BC₃²²⁺ as a puckered square: a lower bound from the local energy, built term by term

An electron moves around these fixed nuclei, with positions (x, y, z) in bohr:
  1: charge 5 at (0.436, 0, 0.142)
  2: charge 6 at (0.046, 0.39, −0.112)
  3: charge 6 at (0.046, −0.39, −0.112)
  4: charge 6 at (−0.344, 0, 0.142)
E is the ground-state energy. In atomic units, without the constant repulsion between the nuclei, H = −∇²/2 + V, where V is the sum over the nuclei of −(charge)/(distance from the nucleus). Write Δ for ∇².
A variational calculation with many Gaussians gives E ≈ −48.61 (computed). The task is to prove a lower bound without a basis set.

Terms that are alike share a coefficient, and are written as sums:
  Σ is over all the nuclei
  Σ_A is over nucleus 1
  Σ_B is over nuclei 2 and 3
  Σ_C is over nucleus 4
  Σ_K is over the pairs (1, 2) and (1, 3), 0.61 apart
  Σ_L is over the pairs (2, 4) and (3, 4), 0.61 apart
  Σ_M is over the pair (1, 4), 0.78 apart
  Σ_N is over the pair (2, 3), 0.78 apart
  Σ_T is over the triple (1, 2, 3)
Inside a sum, a, b and d are the electron's distances from the first, second and third nucleus. So |∇a| = 1 and Δa = 2/a, and c = ∇a·∇b is the cosine of the angle between the directions to the two nuclei. Also r² = x² + y² + z².

The local energy of φ = exp(−S) is
  W = Hφ/φ = V + ΔS/2 − |∇S|²/2.
For any state ψ, integration by parts gives ⟨ψ|H − W|ψ⟩ = ∫|∇ψ − ψ∇φ/φ|²/2 ≥ 0, so E ≥ inf W (Barta's inequality). Here S must be finite inside the region. It may have cusps, but no kink across a surface, which would add a delta function to W. W is concave in the coefficients of S, so optimizing them is a convex problem with one constraint for each configuration, and only a few constraints are active. Adding a multiple of f to S changes W at the rate Δf/2 − ∇S·∇f. It can raise the best bound by at most its coefficient times the sum of these rates, weighted by the active constraints' Lagrange multipliers. Limits are for ε → 0⁺. Where W diverges, the constraint is that its leading coefficient is not negative, and the rates are those of that coefficient. The rates use the printed coefficients. Multipliers and optimized values are only computed. The multipliers add up to 1, apart from those where W diverges, and negligible ones are left out. “Proved” means that W ≥ the bound was verified for all configurations by interval arithmetic on boxes, with 1/r as a coordinate far away, and with each pole bounded through its coefficient. Proved bounds are rounded down, and the gaps and their percentages come from the bounds and E as printed.

Start with S = α Σ_A(a) + β Σ_B(a) + γ Σ_C(a), a product of orbitals on all the nuclei. W's poles at the nuclei must not be negative, so α ≥ 5, β ≥ 6 and γ ≥ 6. But far away all the ∇a are parallel, so |∇S|² tends to at least 529, and the best bound is only −529/2. S needs each cusp only near its own nucleus.

Each new term comes from a scan of simple ones, with additive constants sized from the variational calculation. Every candidate in turn is added, with all the coefficients roughly optimized, and one is picked by how close its bound comes to the computed E, with a penalty for a long formula. The other candidates shown are sampled afterwards, favouring those that gain, but leaving out any that beat it or nearly tie. Pairs of the candidates shown are tried too, though some may be skipped. A pair is kept only if it looks clearly better than those tried that include the term picked and have no tiny coefficient. The search also tries dropping a term that it added earlier, or changing any additive constant in it. These tries are reported only when they are adopted.

Round 1. About 330 candidates are tried for a term δf, including these:
  f = ln(0.7 Σ_A(exp(−3a)) + Σ_B(exp(−3a)) + Σ_C(exp(−3a))).
  f = Σ_N(ln(0.2 + (a − b)²)), Δf = Σ_N(4(a − b)/(a(0.2 + (a − b)²)) − 4(a − b)/(b(0.2 + (a − b)²)) + 4(1 − c)/(0.2 + (a − b)²) + 8(a − b)²(c − 1)/(0.2 + (a − b)²)²).
  f = Σ_L(1/(a² + b²)), Δf = Σ_L(−12/(a² + b²)² + 8a²/(a² + b²)³ + 8b²/(a² + b²)³ + 16abc/(a² + b²)³).
  f = Σ_N(ln(0.2 + ab)), Δf = Σ_N(2a/(b(0.2 + ab)) + 2b/(a(0.2 + ab)) + 2c/(0.2 + ab) − a²/(0.2 + ab)² − b²/(0.2 + ab)² − 2abc/(0.2 + ab)²).
With all the coefficients optimized again:
  f | best δ | bound
  ln(0.7 Σ_A(exp(−3a)) + Σ_B(exp(−3a)) + Σ_C(exp(−3a))) | −3.1 | −50.7
  Σ_N(ln(0.2 + (a − b)²)) | −2.7 | −109.7
  Σ_L(1/(a² + b²)) | no gain (meaning under about 1% of what is left to gain)
  Σ_N(ln(0.2 + ab)) | 3.8 | −95.5
Keep ln(0.7 Σ_A(exp(−3a)) + Σ_B(exp(−3a)) + Σ_C(exp(−3a))), so that S = α Σ_A(a) + β Σ_B(a) + γ Σ_C(a) + δ ln(0.7 Σ_A(exp(−3a)) + Σ_B(exp(−3a)) + Σ_C(exp(−3a))).
With δ = −3.1, γ = −0.3, β = −0.4 and α = −0.1, E ≥ −50.9 is proved, which leaves a gap of 2.3 to the computed E.
At the optimum, the active constraints are:
  (1) (−0.276, 0, 0.26), 0.14 from nucleus 4: multiplier 0.51
  (2) (0.039, 0.328, −0.232), 0.14 from nucleus 2: multiplier 0.49

Round 2. About 330 candidates are tried for a term ηf, including these:
  f = Σ_M(a/(a + b)), Δf = Σ_M(2/(a(a + b)) − 2(2 + c)/(a + b)² − 2a/(b(a + b)²) + 4a(1 + c)/(a + b)³).
  f = ln(Σ(1/(0.5 + a))), for which, with m for the sum, ∇m = Σ((−1/(0.5 + a)²)∇a), Δm = Σ(2/(0.5 + a)³ − 2/(a(0.5 + a)²)) and Δf = Δm/m − |∇m|²/m².
  f = ln(Σ(1/(1 + a)²)), for which, with m for the sum, ∇m = Σ((−2/(1 + a)³)∇a), Δm = Σ(6/(1 + a)⁴ − 4/(a(1 + a)³)) and Δf = Δm/m − |∇m|²/m².
  f = Σ_M(1/(a + b)), Δf = Σ_M(−2/(a(a + b)²) − 2/(b(a + b)²) + 4(1 + c)/(a + b)³).
  f = Σ_L((a − b)⁴), Δf = Σ_L(8(a − b)³/a − 8(a − b)³/b + 24(1 − c)(a − b)²).
  f = Σ_N(1/(0.2 + ab)), Δf = Σ_N(−2a/(b(0.2 + ab)²) − 2b/(a(0.2 + ab)²) − 2c/(0.2 + ab)² + 2a²/(0.2 + ab)³ + 2b²/(0.2 + ab)³ + 4abc/(0.2 + ab)³).
  f = Σ_L(ln(0.2 + (a − b)²)), Δf = Σ_L(4(a − b)/(a(0.2 + (a − b)²)) − 4(a − b)/(b(0.2 + (a − b)²)) + 4(1 − c)/(0.2 + (a − b)²) + 8(a − b)²(c − 1)/(0.2 + (a − b)²)²).
With all the coefficients optimized again:
  f | rates at (1), (2) | weighted sum | best η | bound
  Σ_M(a/(a + b)) | −0.55, −0.058 | −0.31 | no gain
  ln(Σ(1/(0.5 + a))) | 0.49, 0.61 | 0.55 | 1.5 | −50.00
  ln(Σ(1/(1 + a)²)) | 0.41, 0.56 | 0.48 | 1.4 | −50.10
  Σ_M(1/(a + b)) | −2.1, 3.2 | 0.50 | no gain
  Σ_L((a − b)⁴) | 1.6, 0.82 | 1.2 | 0.088 | −50.65
  Σ_N(1/(0.2 + ab)) | 8.9, 7.9 | 8.4 | 0.024 | −50.57
  Σ_L(ln(0.2 + (a − b)²)) | −13, −0.81 | −7.0 | −0.036 | −50.56
Keep ln(Σ(1/(0.5 + a))), so that S = α Σ_A(a) + β Σ_B(a) + γ Σ_C(a) + δ ln(0.7 Σ_A(exp(−3a)) + Σ_B(exp(−3a)) + Σ_C(exp(−3a))) + η ln(Σ(1/(0.5 + a))).
With η = 1.5, δ = −3.44, γ = −0.1, β = −0.217 and α = 0.02, E ≥ −50.03 is proved, which leaves a gap of 1.4.
At the optimum, the active constraints are:
  (1) (−0.28, 0, 0.323), 0.19 from nucleus 4: multiplier 0.49
  (2) (0.02, 0, 0.02), 0.38 from nucleus 4: multiplier 0.32
  (3) (−0.42, 0, −0.01), 0.17 from nucleus 4: multiplier 0.19
  (4) (0.046 + ε, 0.39, −0.112), on nucleus 2: εW → β − 2.19δ − 0.872η − 6 (to three digits), multiplier 1.3

Round 3. About 320 candidates are tried for a term ζf, including these:
  f = Σ_L(a/(a + b)), Δf = Σ_L(2/(a(a + b)) − 2(2 + c)/(a + b)² − 2a/(b(a + b)²) + 4a(1 + c)/(a + b)³).
  f = Σ_N(ln(0.2 + (a − b)²)).
  f = ln(Σ(1/(0.1 + a))), for which, with m for the sum, ∇m = Σ((−1/(0.1 + a)²)∇a), Δm = Σ(2/(0.1 + a)³ − 2/(a(0.1 + a)²)) and Δf = Δm/m − |∇m|²/m².
  f = Σ_N(ln(0.02 + (a − b)²)), Δf = Σ_N(4(a − b)/(a(0.02 + (a − b)²)) − 4(a − b)/(b(0.02 + (a − b)²)) + 4(1 − c)/(0.02 + (a − b)²) + 8(a − b)²(c − 1)/(0.02 + (a − b)²)²).
  f = Σ_L((a − b)⁴).
With all the coefficients optimized again:
  f | rates at (1), (2), (3), (4) | weighted sum | best ζ | bound
  Σ_L(a/(a + b)) | 2.8, 0.40, 2.1, 1.6 | 4.0 | no gain
  Σ_N(ln(0.2 + (a − b)²)) | 6.8, 18, 8.0, −1.9 | 8.1 | 0.073 | −49.67
  ln(Σ(1/(0.1 + a))) | 7.8, −0.93, 7.1, −7.2 | −4.5 | −0.022 | −49.92
  Σ_N(ln(0.02 + (a − b)²)) | 68, 180, 80, −2.5 | 100 | 0.0043 | −49.88
  Σ_L((a − b)⁴) | 1.6, 0.023, 3.3, −0.90 | 0.25 | no gain
Keep Σ_N(ln(0.2 + (a − b)²)), so that S = α Σ_A(a) + β Σ_B(a) + γ Σ_C(a) + δ ln(0.7 Σ_A(exp(−3a)) + Σ_B(exp(−3a)) + Σ_C(exp(−3a))) + η ln(Σ(1/(0.5 + a))) + ζ Σ_N(ln(0.2 + (a − b)²)).
With ζ = 0.07, η = 1.68, δ = −3.59, γ = −0.27, β = −0.25 and α = −0.03, E ≥ −49.71 is proved, which leaves a gap of 1.1.
At the optimum, the active constraints are:
  (1) (−0.26, 0.07, 0.32), 0.21 from nucleus 4: multiplier 0.37
  (2) (0.008, 0.33, −0.267), 0.17 from nucleus 2: multiplier 0.32
  (3) (0.04, 0.17, 0.08), 0.29 from nucleus 2: multiplier 0.29
  (4) (0.05, 0.37, 0.04), 0.15 from nucleus 2: multiplier 0.02
  (5) (0.046 + ε, 0.39, −0.112), on nucleus 2: εW → β − 2.19δ − 0.872η − 1.93ζ − 6 (to three digits), multiplier 1.2

Round 4. About 320 candidates are tried for a term κf, including these:
  f = Σ_M((a − b)²/(a + b)²), Δf = Σ_M(4(a − b)/(a(a + b)²) − 4(a − b)/(b(a + b)²) + 4(1 − c)/(a + b)² − 4(a − b)²/(a(a + b)³) − 4(a − b)²/(b(a + b)³) + 12(1 + c)(a − b)²/(a + b)⁴).
  f = Σ_C(ln(1 + a)), Δf = Σ_C(2/(a(1 + a)) − 1/(1 + a)²).
  f = ln(Σ_A(exp(−5a)) + 0.03 Σ_B(exp(−5a)) + Σ_C(exp(−5a))).
One more from the sample is left out, because its weighted sum of rates is unreliable.
With all the coefficients optimized again:
  f | rates at (1), (2), (3), (4), (5) | weighted sum | best κ | bound
  Σ_M((a − b)²/(a + b)²) | 6.9, 0.78, 4.5, 1.7, 0 | 4.1 | no gain
  Σ_C(ln(1 + a)) | −1.4, −1.3, 1.2, 0.69, 0 | −0.57 | no gain
  ln(Σ_A(exp(−5a)) + 0.03 Σ_B(exp(−5a)) + Σ_C(exp(−5a))) | 7.9, 15, −1.9, −0.52, −1.2 | 5.7 | 0.075 | −49.47
Keep ln(Σ_A(exp(−5a)) + 0.03 Σ_B(exp(−5a)) + Σ_C(exp(−5a))), so that S = α Σ_A(a) + β Σ_B(a) + γ Σ_C(a) + δ ln(0.7 Σ_A(exp(−3a)) + Σ_B(exp(−3a)) + Σ_C(exp(−3a))) + η ln(Σ(1/(0.5 + a))) + ζ Σ_N(ln(0.2 + (a − b)²)) + κ ln(Σ_A(exp(−5a)) + 0.03 Σ_B(exp(−5a)) + Σ_C(exp(−5a))).
With κ = 0.08, ζ = 0.09, η = 1.68, δ = −3.69, γ = −0.07, β = −0.335 and α = 0.02, E ≥ −49.51 is proved, which leaves a gap of 0.90.
At the optimum, the active constraints are:
  (1) (−0.29, 0.13, 0.3), 0.21 from nucleus 4: multiplier 0.4
  (2) (−0.34, 0, 0.03), 0.11 from nucleus 4: multiplier 0.24
  (3) (0.09, 0.32, 0.01), 0.15 from nucleus 2: multiplier 0.18
  (4) (0.1, 0.31, −0.23), 0.15 from nucleus 2: multiplier 0.16
  (5) (−1/ε, 0, 0.1/ε), far away: multiplier 0.02
  (6) (0.046 + ε, 0.39, −0.112), on nucleus 2: εW → β − 2.19δ − 0.872η − 1.93ζ − 1.18κ − 6 (to three digits), multiplier 0.52

Round 5. About 310 candidates are tried for a term νf, including these:
  f = Σ_K(b/(1 + a)), Δf = Σ_K(2/(b(1 + a)) − 2b/(a(1 + a)²) − 2c/(1 + a)² + 2b/(1 + a)³).
  f = ln(Σ(1/(0.1 + a))).
  f = ln(Σ(1/(0.1 + a)²)), for which, with m for the sum, ∇m = Σ((−2/(0.1 + a)³)∇a), Δm = Σ(6/(0.1 + a)⁴ − 4/(a(0.1 + a)³)) and Δf = Δm/m − |∇m|²/m².
  f = ln(Σ(exp(−8a))), for which, with m for the sum, ∇m = Σ((−8 exp(−8a))∇a), Δm = Σ((64 − 16/a) exp(−8a)) and Δf = Δm/m − |∇m|²/m².
  f = ln(0.1 Σ_A(exp(−8a)) + Σ_B(exp(−8a)) + Σ_C(exp(−8a))).
  f = Σ_T(ln(a + b + d)).
With all the coefficients optimized again:
  f | rates at (1), (2), (3), (4), (5), (6) | weighted sum | best ν | bound
  Σ_K(b/(1 + a)) | −2.8, 2.3, 1.3, 1.5, 0, 0.62 | 0.23 | 0.11 | −49.46
  ln(Σ(1/(0.1 + a))) | 7.5, −1.2, −0.41, 4.8, 0, −7.2 | −0.34 | no gain
  ln(Σ(1/(0.1 + a)²)) | 19.7, −4.27, 2.16, 12.9, 0, −19.0 | −0.57 | no gain
  ln(Σ(exp(−8a))) | 15, −27, −16, −4.4, 80, −7.9 | −6.6 | −0.026 | −49.40
  ln(0.1 Σ_A(exp(−8a)) + Σ_B(exp(−8a)) + Σ_C(exp(−8a))) | 14, −28, −20, −6.1, 80, −7.9 | −8.2 | −0.051 | −49.29
  Σ_T(ln(a + b + d)) | −3.6, 0.58, 5.7, 0.94, 0, 0.72 | 0.25 | no gain
Keep ln(0.1 Σ_A(exp(−8a)) + Σ_B(exp(−8a)) + Σ_C(exp(−8a))), so that S = α Σ_A(a) + β Σ_B(a) + γ Σ_C(a) + δ ln(0.7 Σ_A(exp(−3a)) + Σ_B(exp(−3a)) + Σ_C(exp(−3a))) + η ln(Σ(1/(0.5 + a))) + ζ Σ_N(ln(0.2 + (a − b)²)) + κ ln(Σ_A(exp(−5a)) + 0.03 Σ_B(exp(−5a)) + Σ_C(exp(−5a))) + ν ln(0.1 Σ_A(exp(−8a)) + Σ_B(exp(−8a)) + Σ_C(exp(−8a))).
With ν = −0.05, κ = 0.1, ζ = 0.09, η = 1.4, δ = −3.37, γ = 0.06, β = −0.25 and α = 0.06, E ≥ −49.32 is proved, which leaves a gap of 0.71.
At the optimum, the active constraints are:
  (1) (0.08, 0.16, 0.1), 0.31 from nucleus 2: multiplier 0.43
  (2) (−0.417, 0.085, 0.013), 0.17 from nucleus 4: multiplier 0.36
  (3) (−0.332, 0.16, 0.274), 0.21 from nucleus 4: multiplier 0.21
  (4) (0.046 + ε, 0.39, −0.112), on nucleus 2: εW → β − 2.19δ − 0.872η − 1.93ζ − 1.18κ − 7.92ν − 6 (to three digits), multiplier 0.99

Round 6. About 300 candidates are tried for a term τf, including these:
  f = Σ_M(ln(a + b)), Δf = Σ_M(2/(a(a + b)) + 2/(b(a + b)) − 2(1 + c)/(a + b)²).
  f = Σ_L(a/(a + b)).
  f = x²/√(0.2 + r²), Δf = −7x²/((0.2 + r²)√(0.2 + r²)) + 3r²x²/((0.2 + r²)²√(0.2 + r²)) + 2/√(0.2 + r²).
  f = ln(Σ_A(exp(−8a)) + Σ_B(exp(−8a)) + 0.03 Σ_C(exp(−8a))).
  f = Σ_M(1/(0.2 + ab)), Δf = Σ_M(−2a/(b(0.2 + ab)²) − 2b/(a(0.2 + ab)²) − 2c/(0.2 + ab)² + 2a²/(0.2 + ab)³ + 2b²/(0.2 + ab)³ + 4abc/(0.2 + ab)³).
With all the coefficients optimized again:
  f | rates at (1), (2), (3), (4) | weighted sum | best τ | bound
  Σ_M(ln(a + b)) | 5.4, −5.6, −4.6, 0 | −0.66 | −0.036 | −49.29
  Σ_L(a/(a + b)) | 0.043, 2.1, 3.3, 1.6 | 3.1 | 0.0078 | −49.28
  x²/√(0.2 + r²) | 1.6, −4.9, −0.060, 0 | −1.1 | −0.075 | −49.25
  ln(Σ_A(exp(−8a)) + Σ_B(exp(−8a)) + 0.03 Σ_C(exp(−8a))) | 5.4, 22, 27, −7.9 | 8.1 | 0.028 | −49.19
  Σ_M(1/(0.2 + ab)) | −8.2, 25, 26, 0 | 11 | 0.0016 | −49.29
Keep ln(Σ_A(exp(−8a)) + Σ_B(exp(−8a)) + 0.03 Σ_C(exp(−8a))), so that S = α Σ_A(a) + β Σ_B(a) + γ Σ_C(a) + δ ln(0.7 Σ_A(exp(−3a)) + Σ_B(exp(−3a)) + Σ_C(exp(−3a))) + η ln(Σ(1/(0.5 + a))) + ζ Σ_N(ln(0.2 + (a − b)²)) + κ ln(Σ_A(exp(−5a)) + 0.03 Σ_B(exp(−5a)) + Σ_C(exp(−5a))) + ν ln(0.1 Σ_A(exp(−8a)) + Σ_B(exp(−8a)) + Σ_C(exp(−8a))) + τ ln(Σ_A(exp(−8a)) + Σ_B(exp(−8a)) + 0.03 Σ_C(exp(−8a))).
With τ = 0.03, ν = −0.04, κ = 0.1, ζ = 0.08, η = 1.5, δ = −3.564, γ = −0.05, β = −0.28 and α = 0.08, E ≥ −49.21 is proved, which leaves a gap of 0.60.

In all, S = 0.08 Σ_A(a) − 0.28 Σ_B(a) − 0.05 Σ_C(a) − 3.564 ln(0.7 Σ_A(exp(−3a)) + Σ_B(exp(−3a)) + Σ_C(exp(−3a))) + 1.5 ln(Σ(1/(0.5 + a))) + 0.08 Σ_N(ln(0.2 + (a − b)²)) + 0.1 ln(Σ_A(exp(−5a)) + 0.03 Σ_B(exp(−5a)) + Σ_C(exp(−5a))) − 0.04 ln(0.1 Σ_A(exp(−8a)) + Σ_B(exp(−8a)) + Σ_C(exp(−8a))) + 0.03 ln(Σ_A(exp(−8a)) + Σ_B(exp(−8a)) + 0.03 Σ_C(exp(−8a)))
gives E ≥ −49.21. The gap is 1.2% of the binding energy, −E.